The monomer–dimer gas on the hexagonal close-packed lattice with two types of bond

The infinite hexagonal close-packed lattice has sites A and B in each cell (r₁,r₂,r₃). With a bare letter meaning cell 0, the bonds of type 1 are the translates of A–A(1,0,0), A–A(0,1,0), A–A(1,−1,0), A–B, A–B(1,0,0), A–B(0,1,0), B–B(1,0,0), B–B(0,1,0) and B–B(1,−1,0); those of type 2 are the translates of A–B(0,0,−1), A–B(1,0,−1) and A–B(0,1,−1). Dimers cover bonds, no two sharing a site, with activity z on type 1 and 2z on type 2, where z = 1/2. Bound the pressure p = lim (ln Z)/N per site.

Bounds are rounded outwards (lower ones down, upper ones up), and the gaps between them come from the printed numbers.

By Heilmann–Lieb the matching polynomial's roots are real, with squares x ≤ 4×14 = 56, as a path continues along bonds of total weight at most 14. So p is the mean of g(x) = ½ ln(1 + (1/2)x), whose derivatives alternate in sign. By Godsil, ⟨xᵏ⟩ counts closed walks of length 2k on the tree of self-avoiding paths, each outward step weighted by its activity over z.

From any site, the paths of 1, 2, … steps weigh 15, 204, 2676, 34554, and the closed walks of 2, 4, … steps 15, 15² + 9×14 + 3×2×13 = 429, 15³ + 2×15×204 + 9×14² + 3×2×13² + 2676 = 14949, then 574149 and 23367795.
With 16 rings of 3 bonds per cell, of total weight 34, the mean first departs from that on the tree of all non-reversing paths at k = 3: 15051 − 6×34/2 = 14949.

For k = 0, 1, …, the moments mₖ = ⟨xᵏ⟩ begin 1, 15, 429, 14949, 574149, 23367795, 988366995, 42964236015. The means of (56 − x)xᵏ begin 41, 411, 9075, 262995, 8784549, 320229525.

A Gauss, Radau or Lobatto rule replaces the spectrum by a few weighted nodes with the same moments up to order K, fixing none, one or both ends of x's range as nodes. The others are the roots of a polynomial that is orthogonal under the weight which vanishes at those ends. The rule integrates a Hermite interpolant of g, whose remainder has one sign, so rules with a node at 0 give lower bounds and the others upper bounds.
K = 1: Lobatto gives (41/56) g(0) + (15/56) g(56), so p ≥ 0.450.
   Gauss gives g(15), so p ≤ 1.071.
K = 2: Radau gives (68/143) g(0) + (75/143) g(143/5), so p ≥ 0.715.
   Radau gives 0.89178 g(411/41) + (204/1885) g(56) ≈ 0.79983 + 0.18221, so p ≤ 0.983.
K = 3: Lobatto gives 0.3998 g(0) + 0.54876 g(3025/137) + (319/6196) g(56) ≈ 0 + 0.6827 + 0.0867, so p ≥ 0.769.
   Gauss, from the roots of 34x² − 1419x + 6699, gives 0.6900 g(5.426) + 0.3100 g(36.31) ≈ 0.453 + 0.458, so p ≤ 0.911.
K = 4: Radau, from the roots of 2233x² − 122173x + 1268740, gives 0.3106 g(0) + 0.48842 g(13.933) + 0.2010 g(40.78) ≈ 0 + 0.5068 + 0.3078, so p ≥ 0.814.
   Radau, from the roots of 33859x² − 1175495x + 4289220, gives 0.6147 g(4.143) + 0.3588 g(30.57) + 0.02648 g(56) ≈ 0.345 + 0.501 + 0.045, so p ≤ 0.891.
K = 5: Lobatto, from the roots of x² − 47.5522x + 410.075, gives 0.27626 g(0) + 0.46170 g(11.32) + 0.24788 g(36.24) + 0.014159 g(56) ≈ 0 + 0.4377 + 0.3657 + 0.0238, so p ≥ 0.827.
   Gauss, from the roots of 197051x³ − 13321825x² + 217995659x − 500587359, gives 0.50704 g(2.735) + 0.35353 g(21.34) + 0.13943 g(43.53) ≈ 0.2185 + 0.4343 + 0.2179, so p ≤ 0.871.

Gaps are relative to the last row's midpoint, p ≈ 0.851.
K | p ≥ | p ≤ | gap/p
6 | 0.839 | 0.865 | 3.1%
7 | 0.843 | 0.859 | 1.9%
These rules and 7 exact moments took 1 s. The Mayer series begins 15/4 − 429/16 + 4983/16 − 574149/128 ≈ −4197, with growing terms. Over a range of z, K = 7 gives:
z | p ≥ | p ≤
1/8 | 0.43202 | 0.43267
1/4 | 0.6217 | 0.6258
1/2 | 0.843 | 0.859
1 | 1.086 | 1.127
2 | 1.344 | 1.424
5 | 1.695 | 1.847

The covered share of the sites is ρ = ⟨zx/(1 + zx)⟩. Its derivatives in x alternate too, and the rules without the top node are Padé approximants. These are the first few.
ρ ≤ 15z/(1 + 15z) ≤ 0.8824
ρ ≥ 75z/(5 + 143z) ≥ 0.4901
ρ ≤ (510z + 6699z²)/(34 + 1419z + 6699z²) ≤ 0.7980
ρ ≥ (33495z + 874638z²)/(2233 + 122173z + 1268740z²) ≥ 0.6186
K = 7 gives 0.675 ≤ ρ ≤ 0.725. The Bethe approximation, which ignores rings, gives p ≈ 0.8531, and that is not excluded by the bounds.